Delsarte–Yudin and Cohn–Woo three-point bounds for 26 axes on ℝP³ with the long-range repulsion −r

N = 26 undirected axes in ℝ⁴ act as classical particles. Two at an angle θ have the distance r = sin θ. (As unit quaternions they are orientations of a rigid body, and θ is half the rotation angle.) The energy E sums −r over all 325 pairs, and E₀ is its minimum.

Bounds are rounded outwards (lower ones down, upper ones up). The percentages that pairs and triples leave or close come from the printed bounds.

With t = cos²θ, a pair has f(t) = −(1 − t)^(1/2). The zonal polynomials of ℝP³ are P₁ = (4t − 1)/3, P₂ = (16t² − 12t + 1)/5, P₃ = (64t³ − 80t² + 24t − 1)/7, P₄ = (256t⁴ − 448t³ + 240t² − 40t + 1)/9, … By the addition theorem, each structure factor S_k = 1 + (1/13) Σ_pairs P_k(t) is a sum of squares. For h = Σ c_k P_k,
E = 338 c₀ − 13 h(1) + Σ_pairs (f − h) + 13 Σ_(k≥1) c_k S_k,
so E₀ ≥ 338 c₀ − 13 h(1) if h ≤ f and c₁, c₂, … ≥ 0.

Where should h touch f? The uniform moments are ⟨t^j⟩ = 1/4, 1/8, 5/64, 7/128, … If S₁ to S_m vanished, a particle's 25 partners would have Σ t^j = 26⟨t^j⟩ − 1 = 11/2, 9/4, 33/32, 27/64, … up to j = m. Rule m, the Gauss or Radau quadrature for these sums, puts w partners at each root t of a polynomial. As f's derivatives are nonnegative, its Hermite interpolant there is an h ≤ f. Each has c_k ≥ 0, and proves E₀ ≥ 13 Σ w f. The last column is the rule's own 1 + Σ w P_(m+1)(t), which no real configuration can make negative. All entries are calculated from the unrounded t and w.
m | polynomial | t (w) | f(t) | lower bound | S_(m+1)
1 | 50t − 11 | 0.220 (25) | −0.8832 | −287.04 | −3.3
2 | t(22t − 9) | 0 (11.56), 9/22 (13.44) | −1.000, −0.7687 | −284.575 | −1.0
3 | 128t² − 66t + 3 | 0.050 (14.78), 0.465 (10.22) | −0.9745, −0.7313 | −284.3894 | 1.6
At m = 4, the rule has a root outside (0, 1). Rule 3 has S₅ = 2.6, S₆ = −1.2, S₇ = 1.7, S₈ = 1.1, S₉ = 1.4. Imposing S_k ≥ 0 up to k = 16 gives −284.3819.

For an explicit h of degree 3, round the nodes to 0.05, 0.05, 0.45, 0.45 (doubled where h is tangent). Calculated unrounded and shown to 6 decimals, f's divided differences are
order 0: −0.974679, −0.974679, −0.74162, −0.74162
order 1: 0.512989, 0.582649, 0.6742
order 2: 0.174149, 0.228877
order 3: 0.136819
h = −0.974679 + 0.512989(t − 0.05) + 0.174149(t − 0.05)² + 0.136819(t − 0.05)²(t − 0.45)
= −1.000047 + 0.502073t + 0.098899t² + 0.136819t³
= −0.851478 + 0.489906 P₁ + 0.084351 P₂ + 0.014965 P₃.
Here f − h = (t − 0.05)²(t − 0.45)² f⁽⁴⁾(ξ)/24 ≥ 0, h(1) = −0.262256 and E₀ ≥ −284.391.

Could real particles follow rule 3? Call its shells A, B. The polynomials ℓ_a = Σ ℓ_ak P_k that are 1 on shell a and 0 on the others are 0.5188 − 1.8078 P₁, 0.4812 + 1.8078 P₁. Sums of their products would be uniform averages, so a pair in shell c, at t, would carry 26 Σ ℓ_ak ℓ_bk P_k(t)/n_k − ℓ_a(1)δ_bc − ℓ_b(1)δ_ac triangles with the other sides a and b, where n_k = 1, 9 counts harmonics. The table uses the unrounded t and ℓ.
ab on c | Gram determinant (best signs) | count
AA on A | 0.871 | 7.064
AB on A | 0.503 | 6.715
BB on A | 0.228 | 3.507
AA on B | 0.503 | 9.708
AB on B | 0.228 | 5.07
BB on B | 0.239 | 4.151
The counts aren't all integers.

For three distinct particles x, y, z let u = x·y, v = x·z, p = y·z − uv and q = (1 − u²)(1 − v²). The zonal polynomials of the azimuths about x become Q₀ = 1, Q₁ = p, Q₂ = (3p² − q)/2, Q₃ = (5p³ − 3pq)/2, Q₄ = (35p⁴ − 30p²q + 3q²)/8, Q₅ = (63p⁵ − 70p³q + 15pq²)/8, … Averaged over triples, for i, j of the parity of k, M_k[i, j] = 24⟨u^i v^j Q_k⟩ + ⟨u^(i+j) (1 − u²)^k⟩ is positive semidefinite, by the same addition theorem, and the Gram determinant requires q ≥ p². A semidefinite program adds this up to total degree D, and interval arithmetic verifies its bound.
D | moments | nearest shells t (w) with w > 0.06, uncertified | lower bound | seconds
12 | 33 | 0 (5.5), 0.09 (9.9), 0.47 (9.7) | no gain | 0.3
16 | 63 | 0.0001 (5), 0.08 (9.1), 0.21 (1.3), 0.47 (8.5), 0.53 (0.9) | −284.3789 | 0.9
20 | 107 | 0.0009 (5.8), 0.04 (2.7), 0.13 (7), 0.36 (0.9), 0.48 (8.5) | −284.3743 | 7.4
24 | 168 | 0.01 (8.6), 0.14 (7.3), 0.48 (9.1) | −284.3737 | 28
At D = 24 the partners aren't all resolved into sharp shells. Each t is a group's mean, and the rms spread about the means is 0.03.

The best of 1000 numerical descents has, numerically, 10 kinds of site, with t from 3×10⁻⁶ to 0.567. Its verified energy gives −284.3737 ≤ E₀ ≤ −284.3577. Random positions average −275.869, so the correlation energy (the amount that the upper bound saves) is 8.489. Pairs alone leave 0.29% of the correlation energy. Triples close 0% of that at D = 12, 12.4% at D = 16, 31.4% at D = 20 and 33.9% at D = 24, leaving 0.19%.

At D = 20 the gain over pairs (uncertified) falls to 59% without M₁, 55% without M₂, 41% without M₃, 78% without M₄ and 79% without M₅. It stays above 95% without any one of q ≥ p² and M₀. These tests don't cover the other constraints. At D = 24, S₁ to S₇ are 0, 0, 0.0028, 1.9, 1.6, 0.50, 0.19 in the relaxed optimum (where 0 means under 10⁻⁴) and 3.3×10⁻⁶, 0.00037, 0.011, 2.1, 1.1, 0.77, 0.62 in the trial. On the trial, the certificate's slack comes from M₆ (38%), M₄ (17%), M₅ (15%), M₃ (13%), penalized triangles (10%) and smaller terms (7%). No pair's slack can exceed the gap, so interval bounds on it show that a ground state has every r ≥ 0.14.